Casimir inequalities for the spin-(½, ½, ½, 3/2) Heisenberg four-leg tube

Each cell n ∈ ℤ has spins aₙ, bₙ, cₙ and dₙ of lengths ½, ½, ½ and 3/2 (ħ = 1), and

H = Σₙ [aₙ·aₙ₊₁ + bₙ·bₙ₊₁ + cₙ·cₙ₊₁ + dₙ·dₙ₊₁ − aₙ·bₙ − aₙ·cₙ − bₙ·dₙ − cₙ·dₙ].

Bound the ground-state energy per cell, e, in exact rationals by adding angular momenta.

Bounds and percentage ranges are rounded outwards (lower ends down, upper ends up). The gap and percentages come from the printed bounds.

Averaged over n, let x = ⟨aₙ·aₙ₊₁⟩, y = ⟨bₙ·bₙ₊₁ + cₙ·cₙ₊₁⟩/2, z = ⟨dₙ·dₙ₊₁⟩, u = ⟨aₙ·bₙ + aₙ·cₙ⟩/2 and v = ⟨bₙ·dₙ + cₙ·dₙ⟩/2, so that e = x + 2y + z − 2u − 2v. A block here is two groups of spins, with one coupling inside each and one between them. The pairs in a group of total length A add up to [A(A + 1) − Σs(s + 1)]/2, and groups of lengths A ≥ B have a scalar product in [−B(A + 1), AB]. A block's lowest level, averaged over its images under the lattice's symmetries, is a linear inequality on the means, and a linear program combines these.

Single bonds give x ≥ −3/4, y ≥ −3/4, z ≥ −15/4, u ≤ 1/4 and v ≤ 3/4, so e ≥ −3/4 − 3/2 − 15/4 − 1/2 − 3/2 = −8.

Blocks of three spins:
- a₂·(a₁ + a₃) ≥ −½×(1 + 1), so x ≥ −1/2 (the last optimum had −3/4).
- b₂·(b₁ + b₃) ≥ −½×(1 + 1), so y ≥ −1/2 (was −3/4).
- d₂·(d₁ + d₃) ≥ −3/2×(3 + 1), so z ≥ −3 (was −15/4).
Then e = x + 2y + z − 2u − 2v ≥ −1/2 − 1 − 3 − 1/2 − 3/2 = −13/2 = −6.5. An optimal point is x = −1/2, y = −1/2, z = −3, u = 1/4, v = 3/4. Such blocks of four, five or six gain nothing in x, y, z, u and v alone.

All two-group blocks of up to six among nine consecutive spins (ordered a₁, b₁, c₁, d₁, a₂, …), with 18 unknowns, stay at −13/2.

From above, take products of blocks in which two groups at full length are coupled to their least total spin. The projection theorem gives the moments, and a bond between blocks has their product. Periods of 1 and 2 cells were searched.
- Single spins, repeated every two cells: point a₁, b₁, c₁, d₁ up and a₂, b₂, c₂, d₂ down. Then x = −1/4, y = −1/4, z = −9/4, u = 1/4 and v = 3/4, so e ≤ −5.
- Pairs: nothing lower was found.
- Up to four spins: nothing lower was found.

Numerically, weighted clusters of 10 spins certify e ≥ −6.112 (0.3 s for the best cluster tried), and a matrix-product state of bond dimension 32 certifies e ≤ −5.652 (2 s). The gap between the rational bounds −13/2 and −5 is 1.50, about 27% of |e| ≈ 5.652. By the numerical bounds, the rational lower bound's own error is 25 to 57% of that gap.

The matrix-product state has x = −0.384, y = −0.353, z = −2.721, u = 0.223 and v = 0.698 (uncertified). Its excess over −13/2, which includes its own error, is the sum of each inequality's slack times its multiplier:

inequality | slack | multiplier | product
x ≥ −1/2 | 0.116 | 1 | 0.116
y ≥ −1/2 | 0.147 | 2 | 0.294
z ≥ −3 | 0.279 | 1 | 0.279
u ≤ 1/4 | 0.027 | 2 | 0.054
v ≤ 3/4 | 0.052 | 2 | 0.104

These products, from the rounded means, add up to 0.847.